Tangent bounds for a 3D quantum dot with 16 electrons (11 up, 5 down) at coupling 2

In the 3D continuum and in oscillator units, 16 electrons (11 up, 5 down) have H = Σ (pᵢ² + rᵢ²)/2 + Σ 2/rᵢⱼ, with 120 pairs. Bound the lowest energy E.

Final and intermediate bounds are rounded outwards (lower ones down, upper ones up), with their coefficients rounded in the safe direction. Gaps come from the printed bounds.

1. No repulsion. The shells hold 1, 3, 6, 1 up and 1, 3, 1 down, with 23 quanta in all, so E ≥ 23 + 24 = 47.

2. One tangent. 1/r is convex in r², so 1/r ≥ 3/(2d) − r²/(2d³) for any d > 0, which leaves a solvable oscillator. The sum of rᵢⱼ² is the particle number times the sum of squared distances from the centre of mass, so only the relative modes soften, to a frequency Ω. Here Ω² = 1 − 32/d³ and the constant is 360/d. Filling shells, the relative modes give at least (91/2)Ω. At and near the optimized d:
d = 3.5: Ω = √(1 − 32/3.5³) ≥ 0.5036 and E ≥ 3/2 + (91/2)·0.5036 + 360/3.5 ≥ 127.27
d = 4.4: Ω = √(1 − 32/4.4³) ≥ 0.7901 and E ≥ 3/2 + (91/2)·0.7901 + 360/4.4 ≥ 119.26

3. A tangent for each kind of pair. Take d = 3.4 for the 55 ↑↓ pairs, 3.6 for the 55 ↑↑ pairs and 3.5 for the ten ↓↓ pairs.
The ↑ and ↓ clouds oscillate against each other at √(1 − 32/3.4³) ≥ 0.4310.
Within ↑ there are at least 33 quanta with zero-point motion, at √(1 − 22/3.6³ − 10/3.4³) ≥ 0.5234.
Within ↓ there are at least 11 quanta with zero-point motion, at √(1 − 10/3.5³ − 22/3.4³) ≥ 0.4549.
E ≥ 3/2 + (3/2)·0.4310 + 33·0.5234 + 11·0.4549 + 165/3.4 + 165/3.6 + 30/3.5 ≥ 127.35.

4. Onsager's smearing. Smear each electron over a ball of radius 0.4R, which can only lower the repulsion, and add an opposite ball of charge 16 and radius R at their centre of mass. The field's energy is positive, a ball's own is 0.6Q²/radius, and the big one's potential at a distance s is at least 16(3R² − s²)/(2R³). So Σ 1/rᵢⱼ ≥ C/R − Σ rᵢⱼ²/(2R³), with C = 1.5·16² − 0.3·16²·0.4² − 0.6·16² − 0.6·16/0.4 ≥ 194.1, where step 2 had 180.
R = 3.45: Ω = √(1 − 32/3.45³) ≥ 0.4698 and E ≥ 3/2 + (91/2)·0.4698 + 388.2/3.45 ≥ 135.39

5. A determinant. Fill the unit oscillator's orbitals, labelled by Cartesian quanta: (0,0,0) (1,0,0) (0,1,0) (0,0,1) (2,0,0) (1,1,0) (1,0,1) (0,2,0) (0,1,1) (0,0,2) (1,1,1) for spin up; (0,0,0) (1,0,0) (0,1,0) (0,0,1) (1,0,1) for spin down. The pair distribution follows from the form factors ⟨a|e^(ik·r)|b⟩, quoted without e^(−x/2), where x = k²/2. Each mode contributes the Laguerre polynomial Lₙ(y) on the diagonal, and the squared modulus (m!/n!)y^(n−m)[Lₘ^(n−m)(y)]² between m < n quanta, with y half the square of that component of k.
Averaged over directions, the square of the diagonal form factors' sum is 256 − 736x/3 + 83.4x² − 423x³/35 + 947x⁴/1260 − 19x⁵/1155 + x⁶/5005.
Exchange removes the sum of all squared moduli, 11 + 5.2x² − 29x³/35 + 31x⁴/140 + x⁵/231 + x⁶/5005 (spin up) and 5 + 19x²/15 + 2x³/105 + x⁴/105 (spin down).
Halving the rest, Σ⟨e^(ik·rᵢⱼ)⟩ = (120 − 368x/3 + 577x²/15 − 592x³/105 + 82x⁴/315 − 4x⁵/385)e^(−x). By Fourier transformation, xʲe^(−x) adds to ⟨rˢ⟩ the Gaussian's value times (−s/2)(1 − s/2)…(j − 1 − s/2).
In Σ⟨1/rᵢⱼ⟩ the powers of x count as 1, 1/2, 3/4, 15/8, … times √(2/π), which gives (120 − 184/3 + 28.85 − 74/7 + 41/24 − 27/88)·√(2/π) ≤ 62.512.
No particle can lose a quantum, so the centre of mass is in its ground state, and the relative motion has the oscillator energy 23 + 45/2 = 91/2, half of it kinetic.

6. The upper bound. Stretching only the relative coordinates by t gives ⟨H⟩ ≤ 3/2 + 91/(4t²) + 91t²/4 + 125.03/t. At t = 1.5, E ≤ 146.16.

Result: 135.39 ≤ E ≤ 146.16. Relative to the trial energy's rise above step 1, 99.16, the gaps are 19.1% (one tangent), 19.0% (tangents by spin) and 10.9% (Onsager). The trial state's pairs have an rms distance of 1.5·√(16·(91/2)/120) ≈ 3.69 and a mean 1/r of 0.347, where step 2's tangent at d = 3.5 credits them with 0.270.

The smearing and the same determinant at other couplings, with gaps relative to the upper bound's rise above 47:
Coupling 0.4: 67.653 ≤ 3/2 + (91/2)·√(1 − 6.4/2.64³) + 77.64/2.64 ≤ E ≤ 3/2 + (91/4)(1.13² + 1/1.13²) + 25.0048/1.13 ≤ 70.495, a gap of 12.1%
Coupling 1.2: 103.76 ≤ 3/2 + (91/2)·√(1 − 19.2/3.1³) + 232.92/3.1 ≤ E ≤ 3/2 + (91/4)(1.34² + 1/1.34²) + 75.0144/1.34 ≤ 111.01, a gap of 11.3%
Coupling 3: 170.90 ≤ 3/2 + (91/2)·√(1 − 48/3.83³) + 582.3/3.83 ≤ E ≤ 3/2 + (91/4)(1.7² + 1/1.7²) + 187.536/1.7 ≤ 185.44, a gap of 10.5%
Coupling 5: 233.42 ≤ 3/2 + (91/2)·√(1 − 80/4.43³) + 970.5/4.43 ≤ E ≤ 3/2 + (91/4)(1.95² + 1/1.95²) + 312.56/1.95 ≤ 254.28, a gap of 10.1%
Coupling 10: 363.3 ≤ 3/2 + (91/2)·√(1 − 160/5.5³) + 1941/5.5 ≤ E ≤ 3/2 + (91/4)(2.4² + 1/2.4²) + 625.12/2.4 ≤ 397.0, a gap of 9.6%